Freezing one spin at a time: a lower bound for an acyclic C₁₄H₁₆ dianion in the Hubbard model

The neutral parent is C₁₄H₁₆, with the SMILES C=CC=CC=C(C=C)C=CC(=C)C=C. Its 14 carbons, numbered in that order, have one π orbital each, and the 13 bonds are 1–2–…–8, 9–10–11–12, 13–14, 6–9 and 11–13. The Hamiltonian is H = −Σ tᵢⱼhᵢⱼ + U Σ nᵢ↑nᵢ↓, where hᵢⱼ = Σσ (c†ᵢσ cⱼσ + h.c.) hops along a bond. The hopping tᵢⱼ is 0.9 on 2–3, 4–5, 6–7, 6–9, 10–11 and 11–13, and 1.1 on the other bonds, with U = 3.

We bound E₀, the lowest energy of this finite lattice model with 16 π electrons, from below using only 14×14 matrices.

Bounds are rounded outwards (lower ones down, upper ones up), unless marked “about”. Gaps and percentages come from the printed numbers.

The Hückel levels are ±2.087, ±1.845, ±1.619, ±1.100, ±1.039, ±0.719 and ±0.381, so 16 free electrons close a shell below a gap of 0.338. Minimizing the one-body part and the interaction separately gives about −10.82. From above, the best determinant found, which breaks spin symmetry with |n↑ − n↓| up to 0.68, gives −3.422 and a matrix-product state of bond dimension 200 gives E₀ ≤ −5.141, a correlation energy of 1.719.

Every multiplet has a state with eight electrons of each spin. Write H = H↑ + H↓, where H↑ has the up spins' one-body terms and half of the interaction. The down electrons don't move in H↑ (a Falicov–Kimball model), so its minimum is found by freezing them on eight atoms, raising those by 1.5, and filling the lowest eight levels. H↓ has the same minimum. There are 3,003 patterns, and all were bounded in interval arithmetic in 0.3 s. These are the lowest eight and the highest two. A bond is cut if just one of its ends holds a frozen electron.

frozen on | equivalent patterns | bonds cut | moving electrons there | energy ≥
{2, 4, 6, 7, 9, 11, 13, 14} | 1 | 9 | 3.06 | −3.0172
{2, 4, 7, 9, 10, 11, 13, 14} | 1 | 8 | 3.07 | −2.9952
{2, 3, 4, 7, 9, 11, 13, 14} | 1 | 8 | 3.06 | −2.9741
{2, 4, 6, 7, 8, 11, 13, 14} | 1 | 8 | 3.05 | −2.9709
{1, 2, 4, 7, 9, 11, 13, 14} | 1 | 9 | 3.10 | −2.9693
{2, 5, 6, 7, 9, 11, 13, 14} | 1 | 7 | 3.03 | −2.9678
{2, 4, 5, 7, 9, 11, 13, 14} | 1 | 10 | 3.10 | −2.9627
{2, 5, 7, 9, 10, 11, 13, 14} | 1 | 8 | 3.06 | −2.9623
{1, 2, 7, 8, 9, 10, 11, 12} | 1 | 4 | 3.68 | −2.1575
{1, 2, 3, 4, 5, 6, 11, 12} | 1 | 4 | 3.24 | −2.1335

With {2, 4, 6, 7, 9, 11, 13, 14} frozen, the filled levels are −1.296, −1.137, −0.869, −0.559, −0.363, −0.171, 0.323 and 1.055, and the next is 1.843. Before rounding, the filled levels add up to the table's first energy, so E₀ ≥ 2×(−3.0172) = −6.0344. That closes 84% of the distance from −10.82 to the upper bound and leaves 52% of the correlation energy.

Nothing yet makes the frozen and the moving electrons share one density, as the two spins do at Sᶻ = 0 in any multiplet. Adding Σ wᵢ(nᵢ↑ − nᵢ↓) to H↑ and subtracting it from H↓ leaves H unchanged, and keeps the halves mirror images. A moving electron now pays wᵢ and a frozen one −wᵢ. The table gives densities per spin and atom for the pattern above, each rounded on its own, and tuned values of w, with w₁ = 0.

atom | frozen | moving | trial state | w
1 | 0 | 0.82 | 0.58 | 0
2 | 1 | 0.26 | 0.56 | −0.07
3 | 0 | 0.80 | 0.62 | −0.01
4 | 1 | 0.29 | 0.58 | −0.05
5 | 0 | 0.82 | 0.61 | −0.02
6 | 1 | 0.54 | 0.60 | −0.04
7 | 1 | 0.34 | 0.54 | −0.07
8 | 0 | 0.84 | 0.55 | −0.01
9 | 1 | 0.38 | 0.58 | −0.05
10 | 0 | 0.81 | 0.60 | −0.03
11 | 1 | 0.31 | 0.56 | −0.07
12 | 0 | 0.85 | 0.58 | 0.05
13 | 1 | 0.51 | 0.52 | −0.07
14 | 1 | 0.42 | 0.52 | −0.03

lowest patterns now | bonds cut | filled levels' sum ≥ | Σw over the pattern | energy ≥
{1, 2, 3, 4, 6, 8, 10, 13} | 9 | −3.0981 | −0.28 | −2.8181
{3, 5, 6, 8, 10, 11, 12, 13} | 8 | −3.0177 | −0.2 | −2.8177
{3, 5, 6, 7, 8, 10, 12, 13} | 9 | −3.0173 | −0.2 | −2.8173
{1, 2, 3, 4, 6, 8, 11, 14} | 9 | −3.0971 | −0.28 | −2.8171
{2, 5, 7, 9, 10, 11, 12, 13} | 8 | −3.1457 | −0.33 | −2.8157
{3, 5, 6, 8, 9, 10, 12, 13} | 9 | −2.9951 | −0.18 | −2.8151

So E₀ ≥ 2×(−2.8181) = −5.6362, and the gap shrinks by 45%, to 29% of the correlation energy. For other U and electron numbers N the same steps give:

U | N | a lowest pattern at w = 0 | bonds cut | E₀ ≥ | with tuned w | E₀ ≤ (determinant)
−4 | 16 | {1, 3, 5, 6, 8, 10, 12, 13} | 12 | −40.611 | −40.315 | −37.824
0.5 | 16 | {2, 4, 7, 8, 9, 11, 13, 14} | 9 | −14.751 | −14.609 | −14.513
2 | 16 | {2, 4, 6, 7, 9, 11, 13, 14} | 9 | −9.242 | −8.903 | −7.645
4 | 16 | {2, 4, 6, 7, 9, 11, 13, 14} | 9 | −3.099 | −2.679 | 0.113
8 | 16 | {2, 3, 4, 5, 6, 7, 9, 11} | 6 | 6.819 | 7.411 | 10.698
16 | 16 | {2, 3, 4, 5, 6, 7, 9, 11} | 6 | 24.027 | 24.587 | 27.684
3 | 14 | {2, 4, 6, 8, 10, 12, 13} | 13 | −10.472 | −10.472 | −7.968
3 | 18 | {1, 2, 3, 4, 6, 7, 9, 10, 11} | 5 | −0.676 | −0.359 | 1.764